Stark shift of 2-chloropyrrole at 40 kV/cm

Treat 2-chloropyrrole (SMILES Clc1ccc[nH]1) as a rigid rotor with principal axes a, b and c, ignoring nuclear spin. Its calculated dipole (B3LYP/def2-SVPD) is 0.91 D along the a axis and 1.55 D along the b axis. With no angular momentum about the field, a state is a function of the field's direction n = (x, y, z) in the frame (a, b, c). In GHz, with its rounded rotational constants, a coupling of 0.5034 per D·kV/cm and L = −i n×∇ on the unit sphere,

H = 8.93 L_x² + 2.07 L_y² + 1.68 L_z² − 18.3x − 31.2y.

Bound its lowest eigenvalue E, and how well 40 kV/cm orients the dipole. All claims are about this model, not about experiment.

Bounds, including derived ones and any figure marked "at least", are rounded outwards (lower ones down, upper ones up), and the field term's minimum is rounded down. Gaps and percentages come from the printed bounds.

The field term alone gives E ≥ −36.1709. To use the kinetic energy, take Barta's bound E ≥ min Hψ/ψ with ψ = exp(k·n). The linear part of this local energy is (3.75k_x − 18.3)x + (10.61k_y − 31.2)y, when k_z = 0, and the rest is −8.93(n×k)_x² − 2.07(n×k)_y² − 1.68(n×k)_z². Cancelling the linear part, with k ≈ (4.88, 2.94, 0), proves E ≥ −127, worse than before. The better choice k = (1, 1.2, 0) has

Hψ/ψ ≈ −14.55x − 18.468y − 2.419x² + 4.032xy − 1.68y² − 14.929z².

Add 14.93(x² + y² + z² − 1), which is zero, and complete the squares:

12.51(x + 0.1611y − 0.5815)² + 12.93(y − 0.6237)² + 0.0008z² − 24.189.

Done in exact fractions, this gives E ≥ −24.19.

From above, k = (1.4, 1.6, 0) has |⟨n⟩| = coth 2|k| − 1/(2|k|) = 0.765225, with |k| = 2.12603, and energy (0.765225/2.12603)(1.875·1.4² + 5.305·1.6² − 18.3·1.4 − 31.2·1.6). Hence E ≤ −20.97.

For a convergent ladder, keep the spherical harmonics up to J, and within the rest replace the field term by its minimum, about −36.1709. That lowers H and leaves only shell J + 1 coupled; higher shells lie above 1.68(J + 2)(J + 3) − 36.1709. At J = 0 the coupled levels solve E = −18.3²/[3(−32.42 − E)] − 31.2²/[3(−25.56 − E)], the rest of shell 1 lies at −25.17, and the bound is the least of all these.

J | lower | Ritz (upper) | gap/|E| | time
0 | −40 | 0 | 188% | 4 ms
1 | −31 | −17 | 66% | 5 ms
2 | −23.3 | −20.6 | 13% | 5 ms
3 | −21.37 | −21.22 | 0.70% | 5 ms
4 | −21.2830 | −21.2773 | 0.027% | 7 ms
5 | −21.28061 | −21.28044 | 0.00080% | 9 ms
6 | −21.280556 | −21.280551 | 2.3×10⁻⁵% | 10 ms
7 | −21.280555 | −21.280554 | 4.7×10⁻⁶% | 10 ms

So the exponentials miss E by 14% from below and 1.5% from above, and the ladder passes them at J = 2 and J = 3. Second-order perturbation theory, −(18.3²/3.75 + 31.2²/10.61)/3 = −60.4, is too low by at least 39. Harmonic libration about the field, with quanta 11.02 and 22.78, gives half their sum less 36.1709, or −19.27, too high by at least 2.0. Taken alone, the dipole along a gives [−10.988, −10.987] and the dipole along b gives [−16.206, −16.205]; their sum is too low by at least 5.9.

E is concave in the field, and its slope against the relative field is −√(18.3² + 31.2²)⟨cos⟩, for the angle between dipole and field. At 39.6 and 40.4 kV/cm it is at least −21.0051 and −21.55646, against at most −21.28055 midway. So (−21.0051 + 21.28055)/0.01 ≤ √(18.3² + 31.2²)⟨cos⟩ ≤ (−21.28055 + 21.55646)/0.01, and for 2-chloropyrrole ⟨cos⟩ lies in [0.7615, 0.7628]. The last Ritz state has ⟨n⟩ = (0.503, 0.588, 0), uncertified, for a dipole along (0.506, 0.863, 0). The next eigenvalue of this H, 3.75 above E without a field, lies in [−10.27103, −10.27102] by the last row's matrices, which is 11.0095 to 11.0096 above it.

Gaps and ratios use the printed bounds unless stated. Intermediate decimals and uncertified values are each rounded from full precision. The comparisons with E use the table's best bounds, which are tighter than the worked exponentials'.